A waveguide of width 2 with two bulges

x | 0 | 1 | 4 | 6 | 8 | 10 | 12 | 13 | 19 | 22
ceiling | 2 | 4 | 4 | 3 | 3 | 2 | 2 | 1 | 4 | 2
floor | 0 | 0 | 0 | 0 | 0 | 0 | 0 | 0 | 0 | 0

Two hard walls run straight between these heights, and level beyond them. Bound the eigenvalues λₙ of −∇² below the continuum.

Bounds are rounded outwards (lower ones down, upper ones up), and all levels with the potential V are rounded down. Gaps and percentages come from the printed numbers.

The continuum's edge is π²/4 = 2.467401. A cross-section of width w costs at least V = π²/w², so the lowest level of −f″ + Vf is a lower bound. Trial states f(x) times the local transverse ground state instead see W = V + (π²(a² + ab + b²)/3 + (a − b)²/4)/w², where a and b are the floor's and ceiling's slopes. So every level of −f″ + Wf is an upper bound (Born–Huang).

x | w | a, b | Ww²
0 to 1 | 2 to 4 | 0, 2 | 7π²/3 + 1 = 24.03
1 to 4 | 4 | 0, 0 | π² = 9.870
4 to 6 | 4 to 3 | 0, −1/2 | 13π²/12 + 1/16 = 10.75
6 to 8 | 3 | 0, 0 | π² = 9.870
8 to 10 | 3 to 2 | 0, −1/2 | 13π²/12 + 1/16 = 10.75
10 to 12 | 2 | 0, 0 | π² = 9.870
12 to 13 | 2 to 1 | 0, −1 | 4π²/3 + 1/4 = 13.41
13 to 19 | 1 to 4 | 0, 1/2 | 13π²/12 + 1/16 = 10.75
19 to 22 | 4 to 2 | 0, −2/3 | 31π²/27 + 1/9 = 11.44

At the energy edge − κ², the solution that decays on the left starts with f′/f = κ. By Sturm, a level lies lower exactly if f has a node or ends with f′/f < −κ. In unit steps, integrate with each step's least V at κ = 1.3, and with its largest W at κ = 1.2. The integration carries unrounded values.

to x | w there | least V | f′/f | largest W | f′/f
1 | 4 | 0.617 | 0.476 | 6.007 | 2.216
2 | 4 | 0.617 | 0.204 | 0.617 | 0.486
3 | 4 | 0.617 | 0.028 | 0.617 | 0.005
4 | 4 | 0.617 | −0.138 | 0.617 | −0.470
5 | 7/2 | 0.617 | −0.360 | 0.878 | −1.242
6 | 3 | 0.806 | −0.515 | 1.195 | node
7 | 3 | 1.097 | −0.425 | 1.097 | –
8 | 3 | 1.097 | −0.220 | 1.097 | –
9 | 5/2 | 1.097 | 0.086 | 1.721 | –
10 | 2 | 1.579 | 0.679 | 2.689 | –
11 | 2 | 2.467 | 1.241 | 2.467 | –
12 | 2 | 2.467 | 1.296 | 2.467 | –
13 | 1 | 2.467 | 1.300 | 13.409 | –
14 | 3/2 | 4.386 | 1.884 | 10.755 | –
15 | 2 | 2.467 | 1.336 | 4.780 | –
16 | 5/2 | 1.579 | 0.956 | 2.689 | –
17 | 3 | 1.097 | 0.667 | 1.721 | –
18 | 7/2 | 0.806 | 0.419 | 1.195 | –
19 | 4 | 0.617 | 0.173 | 0.878 | –
20 | 10/3 | 0.617 | 0.002 | 1.030 | –
21 | 8/3 | 0.888 | 0.109 | 1.609 | –
22 | 2 | 1.388 | 0.568 | 2.861 | –

The first ends above −1.3 with no node, so no level is below 0.7774. The second has a node, so λ₁ ≤ 1.028. These and finer steps give these levels, where with V only the first is a bound:

step | levels with V | with W
1 | 0.7806, 0.9254, 1.180, 1.549, 1.567, 2.040, 2.216 | 0.9554, 1.355, 1.466, 2.042, 2.238
1/4 | 0.8116, 1.011, 1.244, 1.633, 1.720, 2.167, 2.3896 | 0.8946, 1.191, 1.385, 1.867, 1.990
1/32 | 0.8230, 1.042, 1.267, 1.665, 1.771, 2.212, 2.4379 | 0.8812, 1.153, 1.364, 1.827, 1.928, 2.4426

Cutting off a lead 1.5 widths down with a Robin wall of coefficient κ leaves a tail that costs at least its threshold minus κ². So λₙ is at least the smaller of that and the cut region's n-th level, which finite elements bound by Lehmann–Goerisch. The same functions, with tails that decay at the rate κ, give upper bounds. Binding is the edge minus the upper bound.

n | κ | lower | upper | binding/edge | gap/binding
1 | 1.264 | 0.867192 | 0.867193 | 64.9% | 6.2×10⁻⁵%
2 | 1.162 | 1.11558 | 1.11559 | 54.8% | 0.00074%
3 | 1.063 | 1.33516 | 1.33517 | 45.9% | 0.00088%
4 | 0.8324 | 1.77431 | 1.77433 | 28.1% | 0.0029%
5 | 0.7632 | 1.88475 | 1.88476 | 23.6% | 0.0017%
6 | 0.3929 | 2.31288 | 2.31293 | 6.26% | 0.032%
7 | 0.004066 | 2.467377 | 2.467385 | 0.00065% | 50%

Neumann cuts at x = 0 and 22 leave level 8 at or above 2.708, so exactly seven levels lie below the edge. Of the binding energies of the first six, in steps of 1/32, V gives 103%, 105%, 106%, 116%, 120% and 165%, and W gives 99%, 97%, 97%, 92%, 93% and 16%.